The best shape of cluster for the infinite-U Hubbard model on the ladder with unequal legs at n = 2/3

Spin-½ electrons move on an infinite one-dimensional lattice with sites A and B in each cell, and the operators c are projected so that no site is doubly occupied. Each cell's bonds, with the far end's cell offset in brackets, are of three types:
  α (one leg): A–A(1), with t = 1
  β (the other leg): B–B(1), with t = 0.7
  γ (rungs): A–B, with t = 0.25
Each site has three bonds.

  H = −Σ_bonds t T_ij,

with T_ij = Σ_σ (c†_iσ c_jσ + h.c.) and n_i = n_i↑ + n_i↓. There are n = 2/3 electrons per site, or 4/3 per cell, and e is the ground-state energy per site.

Which of these clusters of five sites gives the highest lower bound on e? Sites are named by position, so B1 is site B of cell 1.
  (a) A0 A1 B1 B2 B3
  (b) A0 A1 A2 B2 B3
  (c) A0 B0 A1 B1 B2
  (d) A0 B0 A1 B1 A2

Bounds are rounded outwards (lower ones down, upper ones up). Gaps come from the printed numbers.

Averaging a ground state over the lattice's symmetries keeps its energy and gives equivalent terms equal means. So if a cluster operator h has the same total coefficient, for each type of term, as one cell of H − μ Σ n_i, then 2e − (4/3)μ = ⟨h⟩, which is at least the lowest level λ of h over all sectors of particle number and Sᶻ. Each bound has its own best μ, and a cluster's means refer to a mixture of the lowest states of h with the right density. A cell has one α bond, one β bond and one γ bond, so with the sites numbered as listed, equal weights are:
cluster | bonds | shape | weight of a bond (α, β, γ) | of a site (A, B)
(a) | α 12, β 34 45, γ 23 | path | 1, 1/2, 1 | 1/2, 1/3
(b) | α 12 23, β 45, γ 34 | path | 1/2, 1, 1 | 1/3, 1/2
(c) | α 13, β 24 45, γ 12 34 | 4-ring, one dangling site | 1, 1/2, 1/2 | 1/2, 1/3
(d) | α 13 35, β 24, γ 12 34 | 4-ring, one dangling site | 1/2, 1, 1/2 | 1/3, 1/2

Upper bounds come from trial states. Uncorrelated sites, filled at random, have energy 0. A Fermi sea with one fixed spin direction on each site (a net spin of 0.33 per site) gives e ≤ −0.4778. Matrix-product states of bond dimension 16, 40 and 100 give e ≤ −0.4751, −0.4800 and −0.4818. A gap is the distance from a lower bound to −0.4818, relative to the energy 0.4818 gained over the uncorrelated sites.

Each bound is at its best μ. N lists the particle numbers in one optimal mixture, with uncertified probabilities.
cluster | equal weights | optimized weights | gap | N | seconds
(a) | −0.6442 | −0.6365 | 32% | 3 (0.53), 4 (0.47) | 0.1
(b) | −0.6075 | −0.5920 | 23% | 3 (0.67), 4 (0.33) | 0.1
(c) | −0.6396 | −0.6308 | 31% | 3 (0.52), 4 (0.48) | 0.1
(d) | −0.6028 | −0.5826 | 21% | 3 (0.66), 4 (0.34) | 0.1

Cluster (d) is best either way. Reweighting helps (d) most, by 0.0202.

The weights of (a), at μ = 1.34, round to
  h = −T_12 − 0.58 T_34 − 0.12 T_45 − 0.25 T_23 − 0.64 n_1 − 0.7 n_2 − 0.6 n_3 − 0.63 n_4 − 0.11 n_5.
With 0, 1, 2, … electrons the lowest levels are about 0.00, −1.71, −2.89, −3.060, −3.059, −2.68. The proved minimum gives e ≥ [−3.0597 + 1.34 × 4/3]/2 ≥ −0.6366. A separate certificate, not shown, has less rounded coefficients, and its own minimum over all particle numbers gives −0.6365.

The weights of (b), at μ = 1.4, round to
  h = −0.38 T_12 − 0.62 T_23 − 0.7 T_45 − 0.25 T_34 − 0.21 n_1 − 0.72 n_2 − 0.47 n_3 − 0.75 n_4 − 0.65 n_5.
The levels are about 0.00, −1.48, −2.74, −3.050, −3.051, −2.80. The proved minimum gives e ≥ [−3.0511 + 1.4 × 4/3]/2 ≥ −0.5923. A separate certificate with less rounded coefficients gives −0.5920.

For (d), at μ = 1.36, h is the sum over rows of the coefficient times the average of the operators.
operators | equal share | mean at equal shares (uncertified) | optimized coefficient, rounded
T_ij on α bonds, total −1:
  T_13 | 1/2 | 0.68 | −0.63
  T_35 | 1/2 | 0.66 | −0.37
T_ij on γ bonds, total −0.25:
  T_12 | 1/2 | 0.24 | −0.08
  T_34 | 1/2 | 0.23 | −0.17
n_i on A, total −1.36:
  n_1 | 1/3 | 0.74 | −0.42
  n_3 | 1/3 | 0.52 | −0.79
  n_5 | 1/3 | 0.77 | −0.15
n_i on B, total −1.36:
  n_2 | 1/2 | 0.66 | −0.67
  n_4 | 1/2 | 0.66 | −0.69
The terms that leave no choice add −0.7 T_24.
The levels are about 0.00, −1.49, −2.74, −2.978, −2.979, −2.72. The proved minimum gives e ≥ [−2.9789 + 1.36 × 4/3]/2 ≥ −0.5828. A separate certificate with less rounded coefficients gives −0.5826. Equal weights let ⟨n_5⟩ exceed ⟨n_3⟩ by 0.25, and the optimum brings both to about 0.68.

The gap 0.1008 of (d) splits among the terms of H by the difference of their uncertified means:
term | coefficient per site | mean in the bound | in the best trial state | part of the gap
T_ij on α bonds | −0.5 | 0.628 | 0.568 | 0.030
T_ij on β bonds | −0.35 | 0.683 | 0.501 | 0.064
T_ij on γ bonds | −0.125 | 0.234 | 0.179 | 0.007

Two shapes can share H, each adding its own λ. Pairing (d) with (c) gives −0.5804 and with (a) −0.5817, and pairing it with (b) gains nothing at this precision.

Result: −0.5804 ≤ e ≤ −0.4818, a gap of 20%. The lower bound comes from pairing (d) with (c), by a separate certificate that is not shown.